Which of these steps are valid? Checking proposed lower bounds for the ⁴P energy of V²⁰⁺

In V²⁰⁺, N = 3 electrons move around a fixed nucleus of charge Z = 23. In atomic units their nonrelativistic Hamiltonian is H = Σ h_i + Σ 1/r_ij, with h = −½∇² − Z/r and the second sum over the 3 pairs. We bound E, the lowest energy with total spin S = 3/2, orbital angular momentum L = 1 and even parity, in the continuum and not just in a basis set. H conserves those and the z components of S and L, so we fix them all. States and levels of H always mean those of this sector. Working is shown rounded, but the final bounds have been verified in interval arithmetic from the exact integrals. Bounds on E are rounded outwards, and other bounds may be too. Some working uses unrounded values, so its last digits may not match, and a number printed as zero may only be small.

Shells and pairs
The levels of h are −Z²/2n², which is −264.5 for the K shell (1s) and −66.125 for the L shell (2s and 2p). Call everything orthogonal to them external, or X. There h ≥ −Z²/18 = −29.39. All the spins are parallel, so the K shell holds at most one electron. The lowest occupation of the shells is KL², with a one-electron energy of −(3/4)Z² = −396.75. Its only ⁴P term comes from the configuration 1s 2p². Call it Φ. Here are the hydrogenic pair states, with the mean number of pairs that Φ has in each.
pair | number | ⟨r₁₂⟩ | ⟨1/r₁₂⟩
1s2s ³S | 0 | 0.2722 | 4.322
1s2p ³P° | 2 | 0.2340 | 5.192
2p² ³P | 1 | 0.3139 | 3.773

The upper bound
Summed over the pairs, the repulsion is 2·5.192 + 3.773 = 14.16, so the hydrogenic state has the energy −382.59. With Z − q in place of Z in its orbitals, it has −(3/4)(Z² − q²) + 0.6155(Z − q). That is least at q = 0.410, and gives E ≤ −382.71. Hydrogenic orbitals with the separate charges 22.9 for 1s and 21.9 for 2p give E ≤ −382.87.

A valid lower bound to start from
Bazley's inequality says that 1/r₁₂ ≥ Π(Π r₁₂ Π)⁻¹Π for any projector Π on pair states. For each pair we may choose Π according to where the other electrons are, since that commutes with everything that acts on the pair. Take Π to project on the KL or LL pair states, whichever makes the number of K electrons 1, and Π = 0 if neither does. The resulting Hamiltonian conserves the occupation of the shells. With one K electron, each pair within the K and L shells keeps a repulsion of 1/⟨r₁₂⟩. All other pairs keep nothing.

Φ keeps a repulsion of 2·4.274 + 3.186 = 11.73, which gives an energy of −385.02. Each other occupation that occurs in the sector has a floor under its energy.
occupation | one-electron energy ≥ | lowest term | repulsion kept | floor
KLX | −360.01 | 1s 2s ³S | 3.67 | −356.34
KX² | −323.28 | – | 0 | −323.28
Of the remaining occupations that symmetry doesn't rule out, L³ has the lowest floor, −198.38.
So −385.02 ≤ E ≤ −382.87. Here, as exercises, are some proposals for other steps that a proof might take. We set them knowing the answers, and any of them may be wrong on purpose. An operator inequality has to hold in every state, so one test function can refute it, but only an argument can confirm it.

Proposal 1
Use Onsager's inequality, Σ 1/r_ij ≥ Σ (w∗σ)(r_i) − ½∫σ(w∗σ) − Nw(0)/2 for any charge σ, with w(r) = 1/√(r² + 0.17²).
Check: This w is at most 1/r. The argument also needs the w-energy of the electrons minus σ to be nonnegative, so the Fourier transform of w must be nonnegative. This w is the integral over t > 0 of (2/√π) exp(−0.17²t²) exp(−t²r²), and each Gaussian has a positive transform. So the step is valid. Its last term costs 3·5.88/2 = 8.82, where the whole repulsion of Φ is 14.2.

Proposal 2
Replace the repulsion by a simpler function, with 1/r₁₂ ≥ 14 exp(−4.6r₁₂).
Check: The function exp(4.6r)/r is least at r = 1/4.6, where it is 4.6e = 12.5. That has to be at least 14, so the step is false. Summed over the pairs of Φ, the right side has the mean 14·1.02 = 14.3, against the 11.7 that Bazley's inequality keeps.

Proposal 3
Let μ and σ² be the mean and variance of H in Φ. Some level lies within σ of μ, so E ≥ μ − σ.
Check: Here μ = −382.59 and σ² = 25.6. The claim is E ≥ −387.65. But the level within σ of μ needn't be the lowest, unless the second level is above μ + σ = −377.54. What we have proved is that H is at least −356.35 on the sector's states orthogonal to Φ, so by the min-max principle its second level is at least that. So the step is valid here. With that floor as β, Temple's inequality E ≥ μ − σ²/(β − μ) gives E ≥ −383.57.

Proposal 4
For the pair state ψ = 2p² ³P, use 1/r₁₂ ≥ w|ψ⟩⟨ψ| with w = 1/√⟨r₁₂²⟩.
Check: Here w = 1/√0.1134 = 2.97. The sharpest test is the function f = r₁₂ψ, for which the left side is ⟨f|1/r₁₂|f⟩ = ⟨r₁₂⟩ = 0.314 and the right side is w⟨r₁₂⟩² = 0.292. So the step is valid, and follows from Bazley's inequality, which keeps 1/0.3139 = 3.19.

Proposal 5
Raise the floor under external d electrons. Count the d orbitals χ with radial part r² exp(−9.2r) along with the K and L shells. Then every d orbital orthogonal to all of these has ⟨h⟩ ≥ −16.5.
Check: χ has the weight 0.944 in 3d, at −29.4, and 0.032 in 4d, at −16.5. The combination of those two that is orthogonal to χ has ⟨h⟩ = −(0.032·29.4 + 0.944·16.5)/0.976 = −17.0. So the step is false. In the other direction, an orbital orthogonal to χ has a weight of at most 1 − 0.944 in 3d, and the rest is at −16.5 or above. So ⟨h⟩ ≥ −17.3 is valid.

Proposal 6
For ψ = 1s2p ³P°, start from Bazley's inequality for a higher power, 1/r₁₂³ ≥ |ψ⟩⟨ψ|/⟨r₁₂³⟩, and take the cube root of both sides.
Check: The two sides don't commute, but powers between 0 and 1 preserve inequalities between positive operators all the same (Löwner and Heinz). So the step is valid. With ⟨r₁₂³⟩ = 0.0205 it keeps 3.66, against 1/⟨r₁₂⟩ = 4.27.

Proposal 7
Let the pair state ψ = 1s2p ³P° keep more, at the price of an attraction in every other pair state: 1/r₁₂ ≥ 4.92|ψ⟩⟨ψ| − κ(1 − |ψ⟩⟨ψ|), with κ = 8.
Check: This gives up 5.192 − 4.92 = 0.272 in ψ. Test it on f = [1 + c(r₁₂ − ⟨r₁₂⟩)]ψ, which keeps the electrons further apart and has ⟨ψ|f⟩ = 1. With u = ⟨r₁₂⟩⟨1/r₁₂⟩ − 1 = 0.215, its repulsion is ⟨1/r₁₂⟩ − 2cu + c²u⟨r₁₂⟩, and its weight outside ψ is c² times the variance of r₁₂, which is 0.00974. At the worst c, 1.68, we find that ψ must give up at least 0.215²/(0.215·0.234 + 8·0.00974) = 0.360. So the step is false. For a sufficient condition, the Schur complement shows that it is enough to give up 1/(1/Δ + κ/σ²), where Δ = ⟨1/r₁₂⟩ − 1/⟨r₁₂⟩ = 0.918 and σ² = 7.39 is the variance of 1/r₁₂. That comes to 0.460, so the step becomes valid with 4.73 in place of 4.92.

Proposal 8
Keep part of the repulsion in all the other pair states too. With ψ = 2p² ³P, V = 1/r₁₂ and Q = 1 − |ψ⟩⟨ψ|, use V ≥ 3.19|ψ⟩⟨ψ| + 0.4QVQ.
Check: Bazley's loss Δ = 3.773 − 1/0.3139 = 0.587 is a Schur complement: it is what the coupling QVψ costs when all of QVQ is there to resist it. With only 0.6 of QVQ left, the cost is Δ/0.6 = 0.979, and it is reached by f = [1 + c(r₁₂ − ⟨r₁₂⟩)]ψ with c = 1/(0.6⟨r₁₂⟩) = 5.31. So ψ can keep up to 2.795, and the step is false.